Bosons with frustrated hopping on the Shastry–Sutherland lattice at filling 1/2

Each site of the infinite Shastry–Sutherland lattice (a square lattice with orthogonal diagonals in every second square) holds any number of bosons, n = b†b. A site has 4 square bonds and 1 diagonal bond.
H = Σ_square K_ij + 3 Σ_diagonal K_ij + Σ u_i, with K_ij = b_i†b_j + h.c. and u = 15n(n − 1).
Bound e, the lowest energy per site at mean density ⟨n⟩ = 1/2.

Bounds and percentage ranges are rounded outwards (lower ends down, upper ends up). Gaps and other percentages come from the printed numbers.

Anderson's bound writes H as a sum of overlapping cluster Hamiltonians h, each at least its lowest level. Single bonds need no chemical potential here. Each h conserves N = Σ n, so small N can be diagonalized (levels at or near the minimum are rounded down, to certified floors). For the tail of large N, h is bounded by a sum of one-site floors, since ±K_ij ≤ n_i + n_j.
A square bond has h = K₁₂ + (1/7)(u₁ + u₂). On |0, 2⟩, |1, 1⟩, |2, 0⟩ it is [30/7, √2, 0; √2, 0, √2; 0, √2, 30/7]. For N = 0…2 the lowest levels are 0, −1.0001, −0.788. For whole n the floor is (15/7)n² − (22/7)n ≥ 3n − 4 on each end, so h ≥ 3N − 8, which is at least 1 from N = 3 on.
A diagonal bond has 3 times the h of a square bond.
So e ≥ 2 × (−1.0001) + 1/2 × (−3.0003) ≥ −3.501.

For the star of bonds around a site, let h be 0.54u + 1.14n at the centre, plus the mean of 0.27u + 0.83n + 2K over its 4 square neighbours, plus 0.19u + 0.6n + 1.5K for its diagonal neighbour. For N = 0…7 the lowest levels are 0, −1.037, −1.28, −1.2897, −1.105, −0.686, 0.353, 2.094. For whole n the floor is 8.1n² − 10.46n ≥ 1.7n − 4.06 on the centre, 1.0125n² − 1.305n ≥ 1.7n − 1.9925 on each of 4 tips and 2.85n² − 3.75n ≥ 1.7n − 2.6 on one tip, so h ≥ 1.7N − 14.63, which is at least −1.03 from N = 8 on. The stars add up to H with u replaced by u + 2.57n, so e ≥ −1.285 − 1.2897 ≥ −2.575.

Trial states bound e from above. The best Gutzwiller product of one-site states that was found has probabilities P(0), P(1), … ≈ 0.504, 0.492, 0.004, <0.001, … with |⟨b⟩| = 0.56; its phases are optimized over a 12-site cell. From its unrounded amplitudes, on-site energy 0.1172 and hopping −1.1439 give e ≤ −1.026. Products of clusters of 2 sites, holding all the diagonal bonds, give −1.499. Those of 4 sites, holding 1/4 of the square bonds and all the diagonal bonds, give −1.506.

In the table, a cluster's bonds first have equal weights within a class, each with its share of its ends. Then each u, n and bond gets its own weight. The chemical potential is optimized for every entry. Sectors up to the listed N (lower for a row's smaller clusters) are certified one by one. A star's rim is the bonds among its tips. An asterisk means that the tail's floor is reached, so a higher N could do better. Gaps from the reweighted bounds to −1.506 are relative to T = 1.51, the size of the hopping energy in the cluster product.
clusters | sites | N ≤ | states in the largest sector | e ≥ (equal) | e ≥ (reweighted) | gap | seconds
bonds | 2, 2 | 24 | 25 | −3.501 | −3.501 | 132% | 0.2
pairs of adjacent bonds of one class + diagonal bonds | 3, 2 | 5 | 21 | −3.103 | −3.034 | 101% | 0.1
triangles | 3 | 6 | 28 | −1.581 | −1.560* | 3.6% | 0.1
4-rings + diagonal bonds | 4, 2 | 6 | 84 | −3.095 | −3.030 | 101% | 0.1
two triangles on one bond | 4 | 12 | 455 | −1.581 | −1.559* | 3.5% | 1
stars | 6 | 9 | 2002 | −2.577 | −2.575 | 71% | 5
stars with their rims | 6 | 11 | 4368 | −1.574 | −1.559* | 3.5% | 41

For the stars with their rims, leaving the weights of n, of u or of the bonds unoptimized gives −1.559, −1.568 or −1.559. With all weights free, also making equivalent sites agree on every P(n) up to n = 4 gives −1.557. Thus −1.557 ≤ e ≤ −1.506, and the Gutzwiller bound is too high by 31% to 36% of T.

With the hopping scaled by s, using reweighted two triangles on one bond:
s | e ≥ | Gutzwiller e ≤ | its largest |⟨b⟩|
1/4 | −0.380 | −0.234 | 0.52
1/2 | −0.766 | −0.484 | 0.53
3/4 | −1.160 | −0.748 | 0.55
5/4 | −1.964 (limited by the tail) | −1.319 | 0.57
3/2 | −2.374 | −1.626 | 0.59
2 | −3.206 | −2.279 | 0.61
As e is concave in s, the true hopping energy at s = 1 is at least (−3.206 + 1.506)/1 = −1.7 and at most (−1.506 + 0.38)/0.75 < −1.501.